Relaxation rate of a kinetically constrained spin chain

In equilibrium the sites of an infinite chain independently hold 0 or 1, with probabilities 2/5 and 3/5. Site i is redrawn at rate 1 in the surroundings 0·10, 0·11, 1·01, 1·11 (the dot is site i), and is frozen otherwise. Bound the generator's gap Δ.

All bounds are rounded outwards (lower ones down, upper ones up). The percentage width comes from the printed bounds.

Minus the generator is H = Σhᵢ, where hᵢ = g(1 − average over site i), and the rate g depends on the context, which is written with a dot for that site. A site with 11 on its right is always mobile, so that string can spread to free any site, and only constants are invariant.

On 2 free sites (in parentheses) between fixed ones, the nonzero blocks of H are
0(00,01,11)10: [[3,−3,0], [−2,5,−3], [0,−2,2]]/5, characteristic polynomial x(25x² − 50x + 19), eigenvalues 0, (5 − √6)/5, (5 + √6)/5
0(00,01,10,11)11: [[3,−3,0,0], [−2,5,0,−3], [0,0,3,−3], [0,−2,−2,4]]/5, characteristic polynomial x(x − 1)(5x² − 10x + 3), eigenvalues 0, (5 − √10)/5, 1, (5 + √10)/5
0(01,11)00 (and 1 more with this spectrum): [[3,−3], [−2,2]]/5, eigenvalues 0, 1
0(01,10,11)01: [[3,0,−3], [0,3,−3], [−2,−2,4]]/5, eigenvalues 0, 3/5, 7/5
1(00,01,10,11)10: [[6,−3,−3,0], [−2,5,0,−3], [−2,0,2,0], [0,−2,0,2]]/5, characteristic polynomial x(x − 1)(5x² − 10x + 2), eigenvalues 0, (5 − √15)/5, 1, (5 + √15)/5
1(00,01,10,11)11: [[6,−3,−3,0], [−2,5,0,−3], [−2,0,5,−3], [0,−2,−2,4]]/5, eigenvalues 0, 1 (×2), 2

On 3 free sites, the slowest blocks of H are
0(000,001,010,011,100,101,110,111)10: [[3,−3,0,0,0,0,0,0], [−2,5,0,−3,0,0,0,0], [0,0,3,0,0,0,−3,0], [0,−2,0,5,0,0,0,−3], [0,0,0,0,6,−3,−3,0], [0,0,0,0,−2,5,0,−3], [0,0,−2,0,−2,0,4,0], [0,0,0,−2,0,−2,0,4]]/5, characteristic polynomial x(x − 1)(625x⁶ − 3750x⁵ + 8500x⁴ − 9000x³ + 4453x² − 906x + 54), eigenvalues 0, 0.0990, 0.299, 0.690, 1, …
1(000,001,011,100,101,110,111)10: [[3,−3,0,0,0,0,0], [−2,8,−3,0,−3,0,0], [0,−2,5,0,0,0,−3], [0,0,0,6,−3,−3,0], [0,−2,0,−2,7,0,−3], [0,0,0,−2,0,2,0], [0,0,−2,0,−2,0,4]]/5, characteristic polynomial x(x − 1)(3125x⁵ − 18750x⁴ + 39875x³ − 36000x² + 12770x − 1356), eigenvalues 0, 0.183, 0.464, 1, 1.25, …
1(001,010,011,101,110,111)01: [[6,0,−3,−3,0,0], [0,3,−3,0,0,0], [−2,−2,7,0,0,−3], [−2,0,0,2,0,0], [0,0,0,0,3,−3], [0,0,−2,0,−2,4]]/5, characteristic polynomial x(x − 1)(625x⁴ − 2500x³ + 3025x² − 1170x + 126), eigenvalues 0, 0.178, 0.409, 1, 1.32, …

Upper bounds. A test function Σₓe^(ikx)uₓ gives Δ ≤ f/S, its Dirichlet form over its variance, per site. Below, [w] is 1 where the string w occurs and 0 elsewhere. For u = [000000] at k = 0, f sums probability × rate × |change|² over one direction of each move that contributes: 00000(1→0)1 288/78125 × 2/5 × 1. S is the Fourier sum of the covariances at all distances, and both come from unrounded values. The best few distinct bounds from each length of string, with k the best multiple of π/2 or π/3 for each u:
u | mean | covariance at distance 0, 1, … | k | S | f | Δ ≤
[0] | 2/5 | 6/25 | 0 | 6/25 | 18/125 | 3/5
[00] | 4/25 | 84/625, 24/625 | 0 | 132/625 | 288/3125 | 24/55
[10] | 6/25 | 114/625, −36/625 | π | 186/625 | 594/3125 | 99/155
[000] | 8/125 | 936/15625, 336/15625, 96/15625 | 0 | 72/625 | 72/3125 | 1/5
[010] | 12/125 | 0.0868, −144/15625, 216/15625 | π | 2076/15625 | 36/625 | 75/173
[0000] | 16/625 | 0.0249, 0.00958, 0.00344, 0.000983 | 0 | 20688/390625 | 144/15625 | 75/431
[00000] | 32/3125 | 0.0101, 0.00399, 0.00153, 0.000551, … | 0 | 0.0226 | 288/78125 | 0.164
[000000] | 64/15625 | 0.00408, 0.00162, 0.000639, 0.000245, … | 0 | 0.009317 | 0.001475 | 0.159
Optimizing u on 2, 3, 7, 9 sites (2, 4, 64, 256 parameters, 0.3 s) gives Δ ≤ 0.424, 0.166, 0.0987, 0.0888 at k = 0.

Lower bounds. Let εₘ be the least nonzero level of m consecutive terms with the worst fixed boundary. Terms more than 2 apart commute, so their products are ≥ 0, and ‖h‖ ≤ 1. Squaring the block and adding its translates, as Knabe did, then gives Δ ≥ (mεₘ − 2²)/(m − 2), which no length below makes positive. More flexibly, a semidefinite program makes Σᵢⱼhᵢhⱼ/(m − |i − j|) − γΣhᵢ/m + Y⊗1 − 1⊗Y ≥ 0 on the block, where Y acts on the excited states of m − 1 terms, within each class of strings that they connect. Over all translates Y cancels and only distant products are missing, so H² ≥ γH and Δ ≥ γ.
m | largest matrix | εₘ ≥ | that boundary | unknowns in Y | γ | seconds
3 | 8 | 0.0989 | 0…10 | 26 | fails (≈ −0.24) | 0.03
4 | 16 | 0.0895 | 0…01 | 140 | fails (≈ −0.082) | 0.06
5 | 32 | 0.0678 | 0…10 | 646 | 0.0215 | 0.3
6 | 64 | 0.0621 | 1…10 | 2776 | 0.0293 | 6
7 | 128 | 0.0533 | 0…10 | – | not run | 0.04
8 | 256 | 0.0503 | 1…10 | – | not run | 0.2

What mattered at m = 5. Each version of that inequality is limited by a worst block state (uncertified), whose products at distance 0, 1, … add up to about the best γ, in units of its energy. With Y = 0 it has 19, 11, 44, 14, 12% of its energy on successive terms, whereas Y forces equal shares.
version | % of its energy in the leading contexts | products by distance | γ
Y = 0 | 1·11: 47, 1·01: 30, 0·10: 20, 0·11: 3 | 1.000, −0.481, −0.776, 0.019, 0.019 | none
no products beyond distance 2 | 1·11: 49, 1·01: 22, 0·11: 22, 0·10: 7 | 1.000, −0.305, −0.836 | none
full | 0·10: 35, 1·01: 30, 1·11: 23, 0·11: 12 | 1.0000, −0.7511, −0.2450, 0.0095, 0.0082 | 0.0215

So 0.0293 ≤ Δ ≤ 0.0888, a width of 67% of the upper bound.